Sum-rule bounds on the Van Vleck susceptibility of bromomethane

Bromomethane, H₃CBr, has C–Br in that order along the threefold axis z, and one H in the yz plane. It has C–H = 1.10 Å, C–Br = 1.95 Å and ∠HCBr = 108°. Ĥ is the Coulomb Hamiltonian of 6 electrons (38 more are frozen) in 6 orbitals: 10a₁² 6e⁴ of Hartree–Fock (RHF) in aug-cc-pVDZ, and the 3 virtual combinations spanning their coupled response to a magnetic field along x. Its rounded integrals define a finite-basis problem, not the continuum one. Energies are in Eh, with totals counted from E(RHF) = −2612.005 Eh. The Fock levels are 10a₁ −0.506 (60% on Br), 6e −0.402 (94% on Br), v₁ 0.241, v₂ 0.348 and v₃ 0.704. Percentages are uncertified weights of orbitals on sets of like atoms and, below, of vectors in excitations i → a of the RHF determinant (only the largest are listed).

ψ is the lowest of 95 ¹A′ states (in Cs). An excited state n, at ω above it, has strength s = |⟨n|L_x|ψ⟩|², with the electrons' angular momentum taken about the centre of nuclear charge. Bound ξ_xx = ½Σs/ω in atomic units, from the sums m_k = Σsωᵏ, which are expectation values in ψ, and a sharp floor under ω. Bounds are rounded outwards. Widths are taken from the printed bounds; other table entries, intermediate steps and diagnostics use unrounded values.

L_x takes ψ into 94 excited ¹A′ states, as 50% 6e → v₁, 26% 6e → v₂ and 21% 10a₁ → v₃. The lowest (96% 6e → v₁) has ω ≥ Δ = 0.409. Both ψ and Δ come from an untimed diagonalization, and are then verified. The sums are m₀ = 4.34982, m₁ = 2.50471, m₂ = 1.62403 and m₃ = 1.18855. Putting every ω at Δ gives Unsöld's ξ_xx ≤ ½m₀/Δ = 2.1749/0.409 ≈ 5.32. The mean is a₁ = m₁/m₀ = 0.57582, so by convexity ξ_xx ≥ 2.1749/0.57582 ≈ 3.77. With the variance b₁² = m₂/m₀ − a₁² ≈ 0.04179, the worst case is a 2×2 matrix with elements a₁, b₁ and a* that has one level at Δ. That needs a* = 0.409 + 0.04179/(0.57582 − 0.409) ≈ 0.6595, so ξ_xx ≤ 2.1749/(0.57582 − 0.04179/0.6595) ≈ 4.25. From m₃ the true element is a₂ ≈ 0.8183, and 2.1749/(0.57582 − 0.04179/0.8183) ≈ 4.144 is a lower bound again. In general the sums through m_2k fix k Lanczos steps, and ξ_xx = ½m₀/(a₁ − b₁²/(a₂ − b₂²/…)). As the derivatives of 1/ω alternate in sign, this is too low when cut off after a_k (Gauss), and too high when closed by the a* that puts a pole at Δ (Radau):
k | a_k | b_k | a* | ξ_xx ≥ | ≤ | width/middle
1 | 0.5758 | 0.2044 | 0.6595 | 3.77 | 4.25 | 12%
2 | 0.8183 | 0.1645 | 0.5795 | 4.144 | 4.170 | 0.63%
3 | 1.106 | 0.6513 | 1.214 | 4.1570 | 4.1632 | 0.15%
4 | 1.449 | 0.5784 | 1.835 | 4.16178 | 4.16278 | 0.024%

The 4 steps take 0.3 ms. At k = 2, Gauss puts the rounded strengths 3.284 at 0.459 and 1.065 at 0.935, and Radau 1.903 at 0.409, 1.684 at 0.578 and 0.764 at 0.987. The uncertified spectrum's main lines are 1.58 at 0.409 (96% 6e → v₁), 1.79 at 0.524 (96% 6e → v₂) and 0.642 at 0.948 (76% 10a₁ → v₃). Radau's pole at Δ gives 56% of its bound, and the real level 46% of ξ_xx. The upper side has 26% of the unrounded slack.

For comparison, coupled Hartree–Fock with all electrons and all of aug-cc-pVDZ gives ξ_xx = 21.1 (uncertified).

Changing C–Br from 1.95 Å, with new orbitals:
C–Br | Δ | m₀ | a₁ | b₁ | ξ_xx at k = 1 | at k = 4
1.70 Å | 0.388 | 5.599 | 0.5192 | 0.201 | [5.39, 6.08] | [5.95558, 5.95655]
2.30 Å | 0.341 | 3.334 | 0.5998 | 0.217 | [2.77, 3.28] | [3.1928, 3.1953]
2.60 Å | 0.230 | 3.239 | 0.5813 | 0.237 | [2.78, 3.71] | [3.6171, 3.6223]
3.10 Å | 0.100 | 3.942 | 0.5479 | 0.254 | [3.59, 6.95] | [6.800, 6.817]

So ξ_xx is lower at 2.30 Å than at any other value shown.